Weighted clusters for the spin-1/2 Heisenberg model on a bond-depleted checkerboard lattice, J = (1, 0.4, 1)

Spins 1/2 sit on an infinite checkerboard lattice with 1/3 of its bonds removed. Its 2D cell has two sites (A, B), and B(0,1) is B shifted by (0,1) cells. Each cell's four bonds form three symmetry classes:
class 1, J₁ = 1: A–B, A–B(0,1) (making chains)
class 2, J₂ = 0.4: A–A(0,1) (making chains)
class 3, J₃ = 1: B–B(1,0) (making chains)
H = Σ J Sᵢ·Sⱼ counts each bond once, with ħ = 1. Bound the ground-state energy per site, e.

Bounds are rounded outwards (lower ones down, upper ones up). Unless stated otherwise, gaps and percentages come from the printed numbers.

Let c₁, c₂, c₃ be the means of ⟨S·S⟩ over each class. Then e = c₁ + 0.2 c₂ + 0.5 c₃. Adding angular momenta shows 2c₁ + c₃ ≥ −5/4 on a three-arm star (B, A, A(0,−1), B(1,0)), 2c₁ + 2c₃ ≥ −3/2 on a four-arm star (B, A, A(0,−1), B(1,0), B(−1,0)) and 2c₁ + c₂ ≥ −3/4 on a triangle (A, B, A(0,−1)). Multiplying by 0.1, 0.2 and 0.2 and summing gives e ≥ −0.5750.

Any state bounds e from above. These repeat a unit along the given cell vectors, perhaps with commuting or disjoint gates on top, so that interval arithmetic can evaluate them on the infinite lattice.
optimized unit | repeated by | e ≤
four unentangled spins | (2,0) (0,1) | −0.325 + 10⁻⁶
four spins with 8 commuting gates exp(−iθSᶻSᶻ), one a bond, in local axes | (2,0) (0,1) | −0.4659
one 16-site cluster | (2,2) (2,−2) | −0.4563
one 12-site cluster joined by three 4-site gates | (2,0) (0,3) | −0.4829

For Anderson's cluster bound, spread one cell's total couplings, 2 for c₁, 0.4 for c₂ and 1 for c₃, over the matching terms in a cluster, to make an operator W. Averaged over its symmetry copies, ⟨W⟩ = 2e in the ground state, so e ≥ λ/2 for its lowest eigenvalue λ. The weights can be tuned, and other terms added with weights that cancel over equivalent places, since neither changes that average. These are five of 46 clusters tried with tuned weights, each the best trade-off of bound and simplicity in its size range, except V, picked as a weaker contrast:
I, B with its four neighbours and one further site: B, B(−1,0), B(1,0), B(−2,0), A, A(0,−1)
II, a class-1 bond with its five neighbours and one further site: A, B, A(0,−1), B(0,1), A(0,1), B(−1,0), B(1,0), A(1,0)
III, A with its four neighbours and six further sites: A, B, B(0,1), B(−1,0), B(−1,1), A(−1,0), A(0,1), A(0,−1), B(1,0), B(1,1), A(1,0)
IV, A with its four neighbours and eight further sites: A, B, B(0,1), B(−1,0), B(−1,1), A(−1,0), A(0,1), A(0,−1), B(1,0), B(1,1), A(1,0), A(−1,1), A(−1,−1)
V, a class-3 bond with five of its six neighbours and six further sites: B, B(1,0), B(2,0), A(1,0), A(1,−1), A, A(0,−1), B(0,1), B(0,−1), B(1,1), B(1,−1), A(0,1), A(0,−2)

The table has certified lower bounds on e, with the number of free weights in brackets. The gap is from a row's best bound to the best trial state's energy, relative to that energy's magnitude, 0.4829.
cluster | sites | bonds by class | equal weights | tuned weights | added pair terms | added four-site terms | gap | seconds
I | 6 | 2+1+3 | −0.6070 | −0.5377 (2) | −0.5357 (3) | none free | 11% | <0.1
II | 8 | 5+2+2 | −0.6117 | −0.5304 (6) | −0.5281 (13) | −0.5273 (39) | 9.2% | 0.2
III | 11 | 8+2+4 | −0.5803 | −0.5209 (4) | −0.5107 (13) | −0.5098 (47) | 5.6% | 1
IV | 13 | 10+4+4 | −0.5406 | −0.5182 (6) | −0.5094 (22) | not run | 5.5% | 2
V | 13 | 10+4+4 | −0.5719 | −0.5232 (8) | −0.5114 (20) | not run | 5.9% | 2
On IV, tuned weights close 39% of the gap from −0.5406 and added pair terms 15%. The 11 sites of III beat the 13 of V by 0.0016.

Number the sites of IV from 1 to 13. Each row's terms share its weight evenly.
for | terms | equal weight | mean in a ground state of that W | tuned weight
c₁ | 1–2, 1–3 | 0.4 | −0.365 | 0.97
c₁ | 2–8, 3–7 | 0.4 | −0.383 | 0.72
c₁ | 4–6, 5–6 | 0.4 | −0.372 | 0.15
c₁ | 4–13, 5–12 | 0.4 | −0.527 | 0.11
c₁ | 9–11, 10–11 | 0.4 | −0.462 | 0.05
c₂ | 1–7, 1–8 | 0.2 | 0.199 | 0.3
c₂ | 6–12, 6–13 | 0.2 | 0.218 | 0.1
c₃ | 2–4, 3–5 | 0.5 | −0.274 | 0.54
c₃ | 2–9, 3–10 | 0.5 | −0.368 | 0.46
Equal weights let c₁ be −0.527 on 4–13 but −0.365 on the equivalent 1–2. Tuning gives these two terms the weights 0.055 and 0.49, and both means become −0.414 in a mixture of the tuned W's lowest states. For total Sᶻ = 1/2, 3/2, 5/2, 7/2, 9/2, W's lowest levels are −1.0363, −1.0342, −1.0201, −0.9889, −0.8437, and no other sector goes below the least of them. With these rounded weights, interval Cholesky factorization proves W ≥ −1.0364, so e ≥ −0.5182.

That optimum still tells apart operators that the lattice makes equivalent. Added terms equalize the sets (a), (b) and (c) in turn, each the best of up to four tried, using seven of the 16 further free weights.
set | added terms | mean just before its turn | weight
(a) | S·S on 1–9, 1–10 | 0.196 | −0.076
(a) | S·S on 2–6, 3–6 | 0.184 | −0.112
(a) | S·S on 2–13, 3–12 | 0.215 | 0.064
(a) | S·S on 7–10, 8–9 | 0.238 | 0.124
(b) | S·S on 2–3 | 0.171 | −0.218
(b) | S·S on 4–5 | 0.199 | 0.118
(b) | S·S on 9–10 | 0.226 | 0.1
(c) | S·S on 1–4, 1–5 | 0.188 | −0.06
(c) | S·S on 2–11, 3–11 | 0.186 | −0.049
(c) | S·S on 4–8, 5–7 | 0.220 | 0.109
The nine earlier weights are now 0.923, 0.811, 0.164, 0.022, 0.08, 0.435, −0.035, 0.506, 0.494. With this rounding, W ≥ −1.0209, so e ≥ −0.5105, a gain of 0.0077. With unrounded weights, the three steps bring 68%, 25% and 7% of the gain. The table's −0.5094 comes from a separate certificate, with all 22 free weights tuned to seven decimals.

The best lower bound is the table's entry for IV with added pair terms, whose certificate isn't printed. So −0.5094 ≤ e ≤ −0.4829, which is 0.1579 to 0.1844 below the unentangled state's −0.325. Diagonalizing 20 sites with periods (2,2) (2,−3) gives an uncertified −0.4998.
uncertified mean | optimum of cluster IV | best trial state | difference × coefficient in e
c₁ | −0.4096 | −0.3927 | 0.0169
c₂ | 0.2054 | 0.1929 | −0.0025
c₃ | −0.2818 | −0.2577 | 0.0121
The last column adds up to 0.0265, which is cluster IV's gap.

Retuning cluster IV, without added terms, at other values of J₃ gives these bounds, beside its uncertified means:
J₃ | e ≥ | c₁ | c₂ | c₃
0.25 | −0.4374 | −0.46 | 0.20 | −0.12
0.5 | −0.4571 | −0.45 | 0.20 | −0.19
0.75 | −0.4845 | −0.43 | 0.21 | −0.25
1.25 | −0.5568 | −0.40 | 0.21 | −0.33
1.5 | −0.5994 | −0.38 | 0.22 | −0.35
2 | −0.6930 | −0.34 | 0.22 | −0.39
Used as a trial state at another J₃, the original ground state has energy e + (0.5 c₃)(J₃ − 1), which can't be below that row's bound. Since e ≤ −0.4829, J₃ = 2 gives c₃ ≥ (−0.6930 + 0.4829)/0.5 ≥ −0.421 and J₃ = 0.25 gives c₃ ≤ (−0.4374 + 0.4829)/(−0.375) ≤ −0.121.